A two-electron Si quantum dot in a magnetic field

Two electrons move in a continuous plane with ħω₀ = 0.5 meV of parabolic confinement and a perpendicular field of 0.8 T. Si is modelled by one band with m* = 0.19, dielectric constant 11.7 and |g*| = 2, taking 1 hartree = 27211.4 meV and μ_B = 0.057884 meV/T as exact. Is the ground state a singlet or a triplet?

Bounds on ε, on energies and on the fields at which levels change order are rounded outwards (lower ones down, upper ones up). Percentages come from the printed bounds.

In meV, ½ħω_c = 0.057884 × 0.8/0.19 = 0.243722, ħω = √(0.5² + 0.243722²) = 0.556238, and the effective hartree is 27211.4 × 0.19/11.7² = 37.7688. So the relative motion is p² + r²/4 + λ/r with λ = √(37.7688/0.556238) = 8.24017. If λ/r raises its lowest level of angular momentum m by ε, the energy is 0.556238(2 + m + ε) − 0.243722m, less 2 × 0.057884 × 0.8 = 0.092614 for the triplets of odd m. Only m ≥ 0 can win.

In the free state, Bazley gives ε ≥ min(λ/⟨r⟩, 2), and first order ε ≤ λ⟨r⟩/(2m + 1). The tangent 1/r ≥ 3/2a − r²/2a³ leaves an oscillator.
m | ⟨r⟩ | Bazley | a | tangent | first order
0 | √(π/2) | 2.000 | 2.6 | 4.7539 + 1(√0.0623 − 1), so 4.003 | 10.328
1 | (3/2)√(π/2) | 2.000 | 2.8 | 4.4144 + 2(√0.2493 − 1), so 3.412 | 5.164
2 | (15/8)√(π/2) | 2.000 | 3 | 4.1201 + 3(√0.3896 − 1), so 2.992 | 3.873
3 | (35/16)√(π/2) | 2.000 | 3.3 | 3.7455 + 4(√0.5414 − 1), so 2.688 | 3.228

Now let f be that state times n powers of r. Rayleigh–Ritz gives upper bounds, and the inner projection λ/r ≥ λ|g⟩⟨g|r|g⟩⁻¹⟨g|, on the functions g = (free Hamiltonian − energy)f, gives lower ones.
m | at λ = 0 | simple bounds | n = 8
0 | 1.112 | [3.339, 6.858] | [3.73408, 3.73409]
1 | 1.332 | [3.230, 4.205] | [3.48976, 3.48977]
2 | 1.738 | [3.401, 3.892] | [3.58020, 3.58021]
3 | 1.957 | [3.452, 3.753] | [3.58066, 3.58067]
The tangent at a = 3.5 puts m = 4 above 3.635 even with the Zeeman term, and rises by about 0.19 for each further m. So the ground state is the m = 1 triplet, with the m = 2 singlet 0.09043 to 0.09045 meV higher. Of the listed m, the simple bounds would leave m = 0, 1, 2 and 3 open.

The first five m have these energies at other fields, where a higher m may lie lower.
B (T) | ħω | λ | m = 0 | m = 1 | m = 2 | m = 3 | m = 4
0 | √(0.25 + 0²) = 0.5000 | 8.691 | [3.444, 3.445] | [3.524, 3.525] | [3.735, 3.736] | [4.031, 4.032] | [4.381, 4.382]
0.2 | √(0.25 + 0.06093²) = 0.5037 | 8.659 | [3.463, 3.464] | [3.460, 3.461] | [3.635, 3.636] | [3.850, 3.851] | [4.165, 4.166]
0.4 | √(0.25 + 0.1219²) = 0.5146 | 8.567 | [3.520, 3.521] | [3.435, 3.436] | [3.578, 3.579] | [3.717, 3.718] | [4.003, 4.004]
1.2 | √(0.25 + 0.3656²) = 0.6194 | 7.809 | [4.051, 4.052] | [3.653, 3.654] | [3.703, 3.704] | [3.582, 3.583] | [3.802, 3.803]
1.6 | √(0.25 + 0.4874²) = 0.6983 | 7.354 | [4.439, 4.440] | [3.891, 3.892] | [3.911, 3.912] | [3.679, 3.680] | [3.890, 3.891]
2.4 | √(0.25 + 0.7312²) = 0.8858 | 6.530 | [5.326, 5.327] | [4.489, 4.490] | [4.469, 4.470] | [4.044, 4.045] | [4.260, 4.261]

These selected pairs of levels provably change order:
m | n | between (T) | width/upper end | time
0 and 1 | 2 | not resolved | – | –
0 and 1 | 3 | 0.01 and 1.10 | 99% | 0.43 s
0 and 1 | 4 | 0.133 and 0.195 | 32% | 0.35 s
0 and 1 | 6 | 0.19130 and 0.19131 | 0.0052% | 0.18 s
1 and 3 | 8 | 1.01602 and 1.01603 | 0.00098% | 0.24 s
1 and 2 | 8 | 1.93925 and 1.93926 | 0.00052% | 0.30 s